9 repelling beads joined by 10 springs

Classical beads a to i move in a plane. Each of the springs ab, bc, bi, cd, cf, de, ef, fg, gh, gi has the energy r²/2, and each of the 36 pairs of beads adds −ln r, r being their distance. Springs can cross. Enclose the lowest energy E₀.

Bounds are rounded outwards (lower ones down, upper ones up), the best c down, and energies in other dimensions up. Gaps come from the printed bounds.

For any w > 0, −ln r ≥ m(w) − wr²/2 with m = (1 + ln w)/2, and equality at w = 1/r². Giving each pair a weight w leaves Σ m(w) plus a quadratic form in the positions, with the matrix Ω = L − L(w), where L is the springs' graph Laplacian and L(w) that of the weights. So Ω ⪰ 0 proves E₀ ≥ Σ m(w).

Equal weights. The degrees are 1, 3, 3, 2, 2, 3, 3, 1, 2, and det(λ − L) = λ(λ⁴ − 9λ³ + 26λ² − 28λ + 9)(λ⁴ − 11λ³ + 40λ² − 54λ + 19). Its lowest nonzero root, 0.5328, must cover the eigenvalue 9w of L(w), so w = 0.0592 and E₀ ≥ −32.89.

Paths. There are 10, 13, 10, 3 pairs at graph distances D = 1, 2, 3, 4. Try w = c/D². By Cauchy–Schwarz a pair's r² is at most D times the sum of r² along a shortest path, so it loads each spring there by c/D, shared equally among such paths. The loads, divided by c, are
bc fg: 1 + 4/2 + 4/3 + 1/4 = 4.5833
bi cf gi: 1 + 3/2 + 3/3 + 1/4 = 3.75
ab gh: 1 + 2/2 + 3/3 + 2/4 = 3.5
cd ef: 1 + 2/2 + 3/3 + 1/4 = 3.25
de: 1 + 1/2 + 1/3 + 1/4 = 2.0833
Loads up to 1 keep Ω ⪰ 0, so c ≈ 0.2182. The unrounded c gives m ≈ −0.2612, −0.9544, −1.3598, −1.6475 and E₀ ≥ −33.56. Testing Ω directly allows c = 0.3133, for −27.05.

Free weights. E is convex in the Gram matrix of the beads, so its minimum in 8 dimensions is easy to find, and its unrounded distances give the best w, here rounded down.
pairs | D | r | w | m
ab gh | 1 | 1.846 | 0.293 | −0.1138
bc fg | 1 | 2.307 | 0.187 | −0.3383
bi gi | 1 | 1.913 | 0.273 | −0.1491
cd ef | 1 | 1.801 | 0.308 | −0.0888
cf | 1 | 1.747 | 0.327 | −0.0589
de | 1 | 1.294 | 0.596 | 0.2412
ac fh | 2 | 3.931 | 0.0647 | −0.8690
ai hi | 2 | 3.394 | 0.0867 | −0.7227
bd eg | 2 | 4.070 | 0.0603 | −0.9042
bf cg | 2 | 3.395 | 0.0867 | −0.7227
bg | 2 | 3.551 | 0.0793 | −0.7673
ce df | 2 | 2.347 | 0.181 | −0.3546
ci fi | 2 | 2.968 | 0.113 | −0.5902
ad eh | 3 | 5.534 | 0.0326 | −1.2117
af ch | 3 | 5.224 | 0.0366 | −1.1539
ag bh | 3 | 5.242 | 0.0363 | −1.1580
be dg | 3 | 4.600 | 0.0472 | −1.0267
di ei | 3 | 4.669 | 0.0458 | −1.0417
ae dh | 4 | 6.277 | 0.0253 | −1.3385
ah | 4 | 6.779 | 0.0217 | −1.4152
Ω has the diagonal 0.403, 1.937, 1.696, 0.704, 0.704, 1.696, 1.937, 0.403, 0.963, and exact elimination finds only the positive pivots 0.403, 0.697, 0.984, 0.340, 0.413, 0.144, 0.05, 0.003. So E₀ ≥ −25.568. Weights of 14 digits (<0.01 s) give −25.534557, and with the best of 150 descents in 2D,
−25.534557 ≤ E₀ ≤ −25.534556.

Relative to the spring energy, which the virial theorem fixes at 18, the gap is 41% with equal weights, 45% with paths, 8.4% with the best c and under 0.0001% with free weights. The relaxed optimum spans 2 dimensions (numerically), with Σx² = 31.6, 31.6 along its principal axes. In 1D the best found is −18.663.